Choosing moments to bound the energy of a seven-site cluster with 15 bonds in the Hubbard model

The seven sites have one orbital each, and the 15 bonds are 1–2–…–7, 1–3, 1–5, 1–7, 2–5, 2–7, 3–5, 3–6, 4–6 and 4–7. The Hamiltonian is H = −Σ tᵢⱼhᵢⱼ + U Σ nᵢ↑nᵢ↓, where hᵢⱼ = Σσ (c†ᵢσ cⱼσ + h.c.) hops along a bond. The hopping tᵢⱼ is 1.5 on 1–7, 2–7, 4–7 and 6–7, and 1 on the other bonds, with U = 8.

E₀ is the lowest energy of this finite lattice model with four electrons. Which of 10 families of constraints raise a lower bound on it most cheaply?

Bounds are rounded outwards (lower ones down, upper ones up), and in the table of candidates, shares between 1.5% and 2% are rounded down. Unless stated otherwise, gaps and percentages come from the printed numbers.

The one-electron levels are −4.894, −1, −0.536, 1 (three times) and 3.430, so four free electrons close a shell below a gap of 0.464, at a total of −11.79. With the interaction, the best determinant found, which breaks spin symmetry with |n↑ − n↓| up to 0.69, gives E₀ ≤ −8.248, and a Lanczos vector of spin 0 over 441 determinants gives E₀ ≤ −9.240. Their difference, 0.992, serves as the correlation energy.

A ground state makes the matrix ⟨A†B⟩ positive semidefinite for A, B in any list of operators, and has ⟨A†(Σnᵢ − 4)⟩ = 0, so the least ⟨H⟩ under these conditions is a lower bound. The first list has 1, cᵢσ, nᵢ, nᵢ↑nᵢ↓, cᵢ↑cᵢ↓, the spins Sᵢ and their adjoints. Averaging over spin rotations and the 16 permutations of the sites that preserve H leaves 45 unknown moments, and the bound is −11.788, which up to rounding is no better than dropping the interaction. No state has the optimal moments found. They make site 1 empty, single and double with probabilities p₀ = 0.237, p₁ = 0.763 and p₂ = 0.000, for which Cauchy–Schwarz limits √(⟨h₁₂⟩² + ⟨h₁₃⟩² + ⟨h₁₅⟩² + ⟨h₁₇⟩²) to √(8p₁)(√p₀ + √p₂) = 1.20, yet they have √(1.525² + 0.540² + 0.540² + 0.644²) = 1.82.

At site 1 the equations of motion are
  [c₁↑, H] = −c₂↑ − c₃↑ − c₅↑ − 1.5c₇↑ + 8n₁↓c₁↑,
  [n₁↓c₁↑, H] = 8n₁↓c₁↑ − (n₁↓c₂↑ − S⁻₁c₂↓ + c†₂↓c₁↑c₁↓) − (n₁↓c₃↑ − S⁻₁c₃↓ + c†₃↓c₁↑c₁↓) − (n₁↓c₅↑ − S⁻₁c₅↓ + c†₅↓c₁↑c₁↓) − 1.5(n₁↓c₇↑ − S⁻₁c₇↓ + c†₇↓c₁↑c₁↓).
They suggest some of these 10 candidates, each taken together with adjoints, spin-rotated images and i ↔ j:
- Hubbard operators: nᵢ↓cᵢ↑ on the 7 sites
- bond hops: c†ᵢσ cⱼσ′ on the 15 bonds
- spin-dressed electrons: Sᶻᵢcⱼ↑ + S⁻ᵢcⱼ↓ on the 15 bonds
- charge-dressed electrons: nᵢcⱼ↑ on the 15 bonds
- spin-3/2 operators: S⁺ᵢcⱼ↓ on the 15 bonds
- assisted hops: Σσ (nᵢ,−σ − ½)c†ᵢσ cⱼσ on the 15 bonds
- distant spin dressings: Sᶻᵢcₖ↑ + S⁻ᵢcₖ↓ on the 6 pairs i, k two bonds apart
- distant charge dressings: nᵢcₖ↑ on the 6 pairs i, k two bonds apart
- two-site density matrices: ρ ⪰ 0 on the 15 bonds
- three-site density matrices: ρ ⪰ 0 on the 30 connected triples

Each round tries every candidate left. The table gives the share of the remaining gap that it closes, and in brackets the moments that it adds. Of those that close at least 2% and a third of the round's largest share, the best per added moment is kept. A row ends when its family is kept. We stop after six rounds. Figures for sets whose bounds aren't printed use unrounded values.

candidate | round 1 | round 2 | round 3 | round 4 | round 5 | round 6
Hubbard operators | 46% (15)
bond hops | 37% (77) | 18% (71) | 11% (71) | 13% (63) | 7% (44) | 9% (31)
spin-dressed electrons | 0% (78) | 69% (78) | 66% (78) | 62% (93)
charge-dressed electrons | 10% (74) | 43% (74) | 29% (74) | 46% (100) | 49% (108)
spin-3/2 operators | 0% (74) | 0% (66) | 1.7% (66) | 0% (58) | 11% (0) | 3% (0)
assisted hops | 33% (160) | 17% (148) | 9% (148) | 15% (148) | 1% (139) | 1% (109)
distant spin dressings | 0% (23) | 61% (26) | 60% (26)
distant charge dressings | 0% (23) | 22% (26) | 27% (26) | 20% (32) | 22% (49) | 36% (17)
two-site density matrices | 28% (10) | 23% (0)
three-site density matrices | 42% (293) | 52% (278) | 37% (278) | 26% (270) | 18% (218) | 18% (178)

round | added | moments | largest block | seconds for the kept set | E₀ ≥ | gap/correlation energy
1 | Hubbard operators | 60 | 6 | 0.06 | −10.611 | 138%
2 | two-site density matrices | 60 | 6 | 0.08 | −10.293 | 106%
3 | distant spin dressings | 86 | 10 | 0.1 | −9.663 | 43%
4 | spin-dressed electrons | 179 | 16 | 0.2 | −9.402 | 16%
5 | charge-dressed electrons | 287 | 22 | 0.3 | −9.323 | 8.4%
6 | distant charge dressings | 304 | 23 | 0.5 | −9.293 | 5.3%

The spin-dressed electrons work together with the Hubbard operators: they raise the bound by under 0.001 in round 1, but by 0.941 in round 2. Once the spin-dressed electrons are in, the gain from assisted hops falls from 0.061 to 0.001. Leaving one family out of the final set multiplies its gap by 18 (Hubbard operators), 1.00 (two-site density matrices), 3.9 (distant spin dressings), 3.5 (spin-dressed electrons), 2.4 (charge-dressed electrons) and 1.57 (distant charge dressings).

Here are some uncertified moments of the optima found, beside the symmetry-averaged trial state's. Some spin correlations are left out.

moment | round 1 | round 2 | round 6 | trial state
⟨n₁⟩ | 0.540 | 0.541 | 0.552 | 0.529
⟨n₃⟩ | 0.544 | 0.529 | 0.527 | 0.546
⟨n₇⟩ | 0.755 | 0.777 | 0.737 | 0.791
⟨n₁↑n₁↓⟩ | 0.007 | 0.011 | 0.018 | 0.017
⟨n₃↑n₃↓⟩ | 0.010 | 0.012 | 0.017 | 0.019
⟨n₇↑n₇↓⟩ | 0.020 | 0.022 | 0.036 | 0.040
⟨h₁₂⟩ | 1.079 | 1.065 | 0.994 | 0.983
⟨h₁₃⟩ | 0.480 | 0.481 | 0.464 | 0.465
⟨h₁₇⟩ | 0.681 | 0.667 | 0.626 | 0.616
⟨h₃₅⟩ | 1.087 | 1.049 | 0.976 | 1.013
⟨S₁·S₂⟩ | – | – | −0.128 | −0.105
⟨S₁·S₃⟩ | – | – | −0.074 | −0.082
⟨S₁·S₇⟩ | – | – | −0.142 | −0.164
⟨S₃·S₅⟩ | – | – | −0.107 | −0.115

The mean occupations per one-electron orbital, each rounded on its own, are:

level | round 1 | round 2 | round 6 | trial state
−4.894 | 1.952 | 1.924 | 1.879 | 1.878
−1.000 | 1.126 | 1.161 | 1.061 | 0.974
−0.536 | 0.922 | 0.893 | 0.871 | 0.982
1.000 | 0.000 | 0.007 | 0.050 | 0.038
3.430 | 0.0004 | 0.001 | 0.040 | 0.051

With the multipliers checked in interval arithmetic, the families kept give −9.293 ≤ E₀ ≤ −9.240. For other values of U, here is the bracket with the first list and Hubbard operators, and the share of it that one more family closes.

U | −8 | −2 | 1 | 2 | 4 | 16
E₀ ≤ | −21.023 | −13.364 | −11.188 | −10.696 | −9.993 | −8.459
E₀ ≥ | −21.968 | −13.662 | −11.332 | −11.149 | −10.932 | −10.178
bond hops | 0% | 0% | 29% | 20% | 16% | 19%
spin-dressed electrons | 13% | 38% | 86% | 78% | 68% | 66%
charge-dressed electrons | 38% | 51% | 75% | 51% | 42% | 44%
spin-3/2 operators | 0% | 0% | 0% | 0% | 0% | 0%
assisted hops | 11% | 1% | 8% | 9% | 12% | 21%
distant spin dressings | 25% | 54% | 65% | 59% | 58% | 53%
distant charge dressings | 27% | 39% | 41% | 27% | 23% | 19%
two-site density matrices | 13% | 3% | 37% | 21% | 20% | 24%
three-site density matrices | 42% | 34% | 54% | 47% | 46% | 52%